A bulk donor with spin–orbit coupling along one axis, in a Zeeman field

In effective atomic units, H = ½p² + 0.4σ_yp_z − σ_z − 1/r, with Pauli matrices σ. Enclose E, the lowest level with L_z = m = 1 and odd parity under z → −z combined with σ_z, in the 3D continuum.

Bounds are rounded outwards (lower ones down, upper ones up), and each ε up to which W ≥ 0 is proved is rounded down. Gaps and percentages come from the printed numbers.

Without the attraction, H₀ has the lowest band ½p² − √((0.4p_z)² + 1²). At its minimum the spin lies along the field, and the energy is E₀ = −1.

Absorbing the coupling into a matrix gauge field costs at most 0.16/2, so the diamagnetic inequality at m = 1 gives E ≥ −0.125 − 0.08 − 1 = −1.205. Giving 0.42p² to the attraction puts its lowest level in this sector, n = 2, at −0.125/0.84. Then the band of H₀ − 0.42p² starts at −1. Together, E ≥ −1.14881. From above, the trial function r e^(−λr) with nℓ, spin = 2p, ↓ has ⟨H⟩ = 0.5λ² − 0.5λ + 1, and λ = 0.5 gives E ≤ 0.875.

To prove E ≥ ε, show that H − ε has no negative eigenvalue. For a share t of the kinetic energy, write H − ε = [t(p² + λ²)/2 − 1/r] + W. The bracket is diagonal in the Sturmians, which are Coulomb functions with the common exponent λ and ⟨1/r⟩ = 1. Its entries are tλn − 1, with n = radial nodes + ℓ + 1, so only the first few are negative. If W ≥ 0, then W ≥ WP(PWP)⁻¹PW for any projector P (Aronszajn), and with P on a few Sturmians that leaves a finite matrix. For one function φ, with w = ⟨s, Wφ⟩ on each Sturmian s, the determinant changes sign, so that one negative eigenvalue is lifted, if ⟨φ, Wφ⟩ + Σw²/(tλn − 1) < 0. Sturmians left out of a table have w = 0.

Take t = 0.8, λ = 0.45 and ε = −1.082. Then the band of H₀ − 0.4p² starts at −1. That is at least ε + tλ²/2 = −1.001, so W ≥ 0. For the single Sturmian φ with nℓ, spin = 2p, ↓,
  Wφ = [0.18/r + 0.98075 + 0.4σ_yp_z − σ_z]φ.
The table has each operator's element between s and φ at λ = 1. By scaling, w is their sum with the weights 0.98075/0.45 ≈ 2.1794, 0.4 and −1/0.45 ≈ −2.2222, plus 0.18 for s = φ.
s (nℓ, spin) | overlap | σ_yp_z | σ_z | w | tλn − 1 | w²/(tλn − 1)
2p, ↓ | 2 | 0 | −2 | 8.983 | −0.28 | −288.2
3p, ↓ | −1 | 0 | 1 | −4.402 | 0.08 | 242.2
3d, ↑ | 0 | 1 | 0 | 0.4000 | 0.08 | 2.000
The last column and ⟨φ, Wφ⟩ = 8.983 add up to −35 < 0. That lifts the bracket's only negative entry, so E ≥ −1.082.

Now P takes all Sturmians with n ≤ N. The upper bound is Rayleigh–Ritz's in the same shells, with its own λ, and both are checked in interval arithmetic.
N | functions | λ | t | lower | upper | gap/binding | seconds, given λ
2 | 1 | 0.45 | 0.8 | −1.09 | 0.9 | 33 | 0.009
3 | 3 | 0.4 | 0.83 | −1.0665 | −1.0574 | 0.15 | 0.009
4 | 6 | 0.45 | 0.59 | −1.06033 | −1.05955 | 0.013 | 0.009
6 | 15 | 0.5 | 0.47 | −1.059788 | −1.0597721 | 2.7e-4 | 0.009
8 | 28 | 0.5 | 0.47 | −1.05977588 | −1.05977525 | 1.1e-5 | 0.01
11 | 55 | 0.6 | 0.33 | −1.059775371 | −1.059775360 | 1.8e-7 | 0.01
The binding energy obeys 0.059775360 ≤ E₀ − E ≤ 0.059775371, and relative gaps use its lower end. The earlier lower bounds fall short of the best upper one by 243% (diamagnetic inequality), 149% (shared kinetic energy) and 37% (one-function projection).

Keeping only the lowest angular momenta, at N = 8 and the same λ, with t searched afresh:
max ℓ | its weight in ψ at N = 11 (uncertified) | lower | upper
1 | 0.0011 | −1.09 | 0.9
2 | 0.9955 | −1.081 | −1.0574
3 | 0.0012 | −1.06008 | −1.05965
4 | 0.0021 | −1.05993 | −1.059768
5 | 3.6e-6 | −1.05977623 | −1.05977497

At N = 8 and λ = 0.5, a small t leaves more Sturmians with tλn < 1, and a large t makes W ≥ 0 fail sooner:
t | 1/(tλ) | W ≥ 0 is proved up to ε = | lower
0.05 | 40.0 | −1.00625 | none found
0.1 | 20.0 | −1.01250 | none found
0.3 | 6.67 | −1.03750 | −1.0597776
0.47 | 4.26 | −1.05875 | −1.05977588
0.73 | 2.74 | −1.09125 | −1.0913

The best Ritz function's moments (uncertified), with the first trial's in brackets, are ⟨1/r⟩ ≈ 0.120 (0.250), ⟨r⟩ ≈ 9.76 (5.00), ⟨σ_yp_z⟩ ≈ −0.0233 (0) and ⟨σ_z⟩ ≈ 0.995 (−1.00).

Other levels, bounded the same way:
sector | level | lower | upper | level − E ≥ | ≤
m = 0, even parity | 1 | −1.518876 | −1.518875 | −0.459101 | −0.459099
m = 0, odd parity | 1 | −1.139660 | −1.139659 | −0.079885 | −0.079883
m = 1, even parity | 1 | −1.128977 | −1.128976 | −0.069202 | −0.069200

The sector's lowest level of H + gσ_z is concave in g, and its slope is the mean ⟨σ_z⟩. So the chords between lower bounds at ±g and E ≤ −1.059775360 enclose that mean.
g | lower at g | lower at −g | mean ≥ | ≤
0.3 | −0.761858929 | −1.358724825 | 0.9930 | 0.9965
0.03 | −1.029919890 | −1.089640084 | 0.99518 | 0.99550
0.003 | −1.056789393 | −1.062761442 | 0.995322 | 0.995361